Grand potential of free fermions on the stacked Shastry–Sutherland lattice at T = 1

The infinite stacked Shastry–Sutherland lattice has sites A, B, C and D in each cell (r₁,r₂,r₃). The bonds are A–A(0,0,1), A–B, A–B(1,0,0), A–C, A–C(0,−1,0), A–D(1,−1,0), B–B(0,0,1), B–C, B–D, B–D(0,−1,0), C–C(0,0,1), C–D, C–D(1,0,0), D–D(0,0,1) and their translates, where a bare letter means cell 0. Spinless fermions hop with the one-particle matrix h, whose elements are −1 on every bond, with site energies 2 measured from the chemical potential. With Boltzmann's constant 1, bound W = 1 − T ln 2 − Ω, where Ω is the grand potential per site.

Bounds are rounded outwards (lower ones down, upper ones up), and the gaps between them come from the printed numbers.

Over h's eigenvalues ε, Ω = ⟨ε⟩/2 − T⟨ln 2cosh(ε/2T)⟩. So W is the mean of g(x) = ln cosh((1/2)√x) over the spectrum of x = h². As a sum of T ln(1 + x/ν²) over Matsubara frequencies ν, g has derivatives of alternating sign. The largest absolute row sum of h is 9, so x ≤ 81.

Summing the squares in a row of hᵏ gives the diagonal of h²ᵏ.
h²: 2² + 7×1² = 11; h⁴: 11² + 2×4² + 4×3² + 14×2² + 10×1² = 255; h⁶: 44² + 2×30² + 4×23² + 15² + 10² + 8×9² + 2×8² + 10×6² + 34×3² + 8×2² + 10×1² = 7661.

For k = 0, 1, …, the moments mₖ = ⟨xᵏ⟩ begin 1, 11, 255, 7661, 262303, 9716061, 379280061, 15366404631. The means of (81 − x)xᵏ begin 70, 636, 12994, 358238, 11530482, 407720880.

A Gauss, Radau or Lobatto rule replaces the spectrum by a few weighted nodes with the same moments up to order K, fixing none, one or both ends of x's range as nodes. The others are the roots of a polynomial that is orthogonal under the weight which vanishes at those ends. The rule integrates a Hermite interpolant of g, whose remainder has one sign, so rules with a node at 0 give lower bounds and the others upper bounds.
K = 1: Lobatto gives (70/81) g(0) + (11/81) g(81), so W ≥ 0.516.
   Gauss gives g(11), so W ≤ 1.001.
K = 2: Radau gives (134/255) g(0) + (121/255) g(255/11), so W ≥ 0.817.
   Radau gives 0.9734 g(318/35) + (67/2517) g(81) ≈ 0.8390 + 0.1013, so W ≤ 0.941.
K = 3: Lobatto gives 0.4799 g(0) + 0.5139 g(6497/318) + 0.006168 g(81) ≈ 0 + 0.811 + 0.023, so W ≥ 0.834.
   Gauss, from the roots of 67x² − 2428x + 9623, gives 0.76194 g(4.5295) + 0.23806 g(31.709) ≈ 0.3684 + 0.5061, so W ≤ 0.875.
K = 4: Radau, from the roots of 9623x² − 465889x + 4098172, gives 0.3483 g(0) + 0.51461 g(11.554) + 0.1371 g(36.86) ≈ 0 + 0.5348 + 0.3215, so W ≥ 0.856.
   Radau, from the roots of 126271x² − 4203119x + 14748833, gives 0.7258 g(3.986) + 0.27275 g(29.300) + 0.001419 g(81) ≈ 0.3139 + 0.5503 + 0.0054, so W ≤ 0.870.
K = 5: Lobatto, from the roots of x² − 45.4009x + 364.310, gives 0.3260 g(0) + 0.512580 g(10.4122) + 0.161047 g(34.9887) + 0.0003466 g(81) ≈ 0 + 0.49165 + 0.36511 + 0.00132, so W ≥ 0.8580.
   Gauss, from the roots of 713629x³ − 43913103x² + 643233060x − 1344834164, gives 0.58682 g(2.5001) + 0.329424 g(18.6769) + 0.083757 g(40.358) ≈ 0.16697 + 0.48784 + 0.20814, so W ≤ 0.8630.

Gaps are relative to the last row's midpoint, W ≈ 0.861, and some odd K are skipped.
K | W ≥ | W ≤ | gap/W
6 | 0.8606 | 0.8624 | 0.21%
7 | 0.86084 | 0.86148 | 0.074%
8 | 0.86116 | 0.86141 | 0.029%
10 | 0.861242 | 0.861277 | 0.0041%
12 | 0.8612526 | 0.8612579 | 0.00062%
14 | 0.86125423 | 0.86125503 | 9.3×10⁻⁵%
These rules and 14 exact moments took 0.6 s. The high-temperature series begins 11/8 − 85/64 + 7661/2880 − 4459151/645120 ≈ −4.205, with growing terms from the second on. At K = 8, knowing only x ≤ 162 gives W ≤ 0.86145, and having no ceiling W ≤ 0.86148, which multiply the gap by 1.2 and 1.3.

Now reverse the hopping's sign on the bond B–D and its translates.
At A, h²: 2² + 7×1² = 11; h⁴: 11² + 2×4² + 4×3² + 12×2² + 10×1² = 247; h⁶: 44² + 2×30² + 23² + 2×21² + 19² + 15² + 10² + 8×9² + 8×6² + 2×5² + 2×4² + 29×3² + 2×2² + 13×1² = 7133.
At B, h²: 2² + 7×1² = 11; h⁴: 11² + 5² + 3×4² + 3×3² + 12×2² + 10×1² = 279; h⁶: 48² + 31² + 2×30² + 27² + 23² + 2×21² + 2×15² + 2×12² + 2×10² + 6×9² + 2×7² + 9×6² + 2×5² + 27×3² + 5×2² + 13×1² = 9377.
At C, h²: 2² + 7×1² = 11; h⁴: 11² + 5² + 3×4² + 3×3² + 12×2² + 10×1² = 279; h⁶: 48² + 33² + 2×30² + 27² + 23² + 21² + 19² + 2×15² + 2×12² + 2×10² + 6×9² + 6×6² + 2×5² + 4×4² + 29×3² + 4×2² + 13×1² = 9297.
At D, h²: 2² + 7×1² = 11; h⁴: 11² + 2×5² + 2×4² + 2×3² + 12×2² + 10×1² = 279; h⁶: 48² + 33² + 31² + 2×30² + 23² + 21² + 5×15² + 10² + 4×9² + 2×7² + 7×6² + 2×5² + 2×4² + 27×3² + 3×2² + 13×1² = 9373.
The moments become 1, 11, 271, 8795, 326087, 13040241, …, first differing at m₂. With the same K for both models, it takes K = 5 to prove that this raises Ω, by W ≤ 0.8522 against the old bound, W ≥ 0.8580.